9 repelling beads joined by 14 springs

Classical beads a to i move in a plane. Each of the springs ab, af, ah, bc, bg, bi, cd, ch, de, dg, ef, eh, ei, fg has the energy r²/2, and each of the 36 pairs of beads adds −ln r, r being their distance. Springs can cross. Enclose the lowest energy E₀.

Bounds are rounded outwards (lower ones down, upper ones up), the best c down, and energies in other dimensions up. Unless stated otherwise, gaps come from the printed bounds.

For any w > 0, −ln r ≥ m(w) − wr²/2 with m = (1 + ln w)/2, and equality at w = 1/r². Giving each pair a weight w leaves Σ m(w) plus a quadratic form in the positions, with the matrix Ω = L − L(w), where L is the springs' graph Laplacian and L(w) that of the weights. So Ω ⪰ 0 proves E₀ ≥ Σ m(w).

Equal weights. The degrees are 3, 4, 3, 3, 4, 3, 3, 3, 2, and det(λ − L) = λ(λ − 2)²(λ − 4)²(λ² − 7λ + 9)(λ² − 9λ + 17). Its lowest nonzero root, 1.6972, must cover the eigenvalue 9w of L(w), so w = 0.1885 (rounded down) and E₀ ≥ −12.04.

Paths. There are 14, 19, 3 pairs at graph distances D = 1, 2, 3. Try w = c/D². By Cauchy–Schwarz a pair's r² is at most D times the sum of r² along a shortest path, so it loads each spring there by c/D, shared equally among such paths. The loads, divided by c, are
bi ei: 1 + 4/2 = 3
ab bc bg de ef eh: 1 + 3/2 + (2/3)/3 = 2.7222
af ah cd ch dg fg: 1 + 2/2 + (5/6)/3 = 2.2778
Loads up to 1 keep Ω ⪰ 0, so c ≈ 0.3333. The unrounded c gives m ≈ −0.0493, −0.7425, −1.1479 and E₀ ≥ −18.25. Testing Ω directly allows c = 0.4817, for −11.62.

Free weights. E is convex in the Gram matrix of the beads, so its minimum in 8 dimensions is easy to find, and its unrounded distances give the best w, here rounded down.
pairs | D | r | w | m | r in 2D
ab bc bg de ef eh | 1 | 1.664 | 0.36 | −0.0108 | 1.00–2.07
af ah cd ch dg fg | 1 | 1.509 | 0.438 | 0.0872 | 1.16–2.20
bi ei | 1 | 1.690 | 0.35 | −0.0249 | 1.30–2.05
ac ag cg df dh fh | 2 | 2.341 | 0.182 | −0.3519 | 2.25–2.99
ae bd bf bh ce eg | 2 | 1.973 | 0.256 | −0.1813 | 1.22–2.38
ai ci di fi gi hi | 2 | 2.690 | 0.138 | −0.4903 | 1.51–3.50
be | 2 | 1.671 | 0.358 | −0.0136 | 0.87
ad cf gh | 3 | 2.786 | 0.128 | −0.5279 | 2.69–3.13
Ω has the diagonal 0.878, 1.444, 0.878, 0.878, 1.444, 0.878, 0.878, 0.878, 0.472, and exact elimination finds only the positive pivots 0.878, 0.977, 0.577, 0.447, 0.03, 0.02, 0.005, 0.003. So E₀ ≥ −7.33. Weights of 14 digits (<0.01 s) give −7.29, and with the best of 150 descents in 2D,
−7.29 ≤ E₀ ≤ −4.88.

Relative to the spring energy, which the virial theorem fixes at 18, the gap is 40% with equal weights, 74% with paths, 37% with the best c and 13% with free weights. The relaxed optimum spans 4 dimensions (numerically), with Σx² = 5.48, 5.48, 4.93, 2.07 along its principal axes. The trial has Σx² = 9.84, 8.48. Of the gap, from unrounded values, 8.7% is the quadratic form Ω, and the tangents lose 91.3%, led by the rows of ai (23.3%), ae (16.7%) and ab (16.5%). The best energies found in 1D (3.09) and in 3D (−6.54) obey the same bound.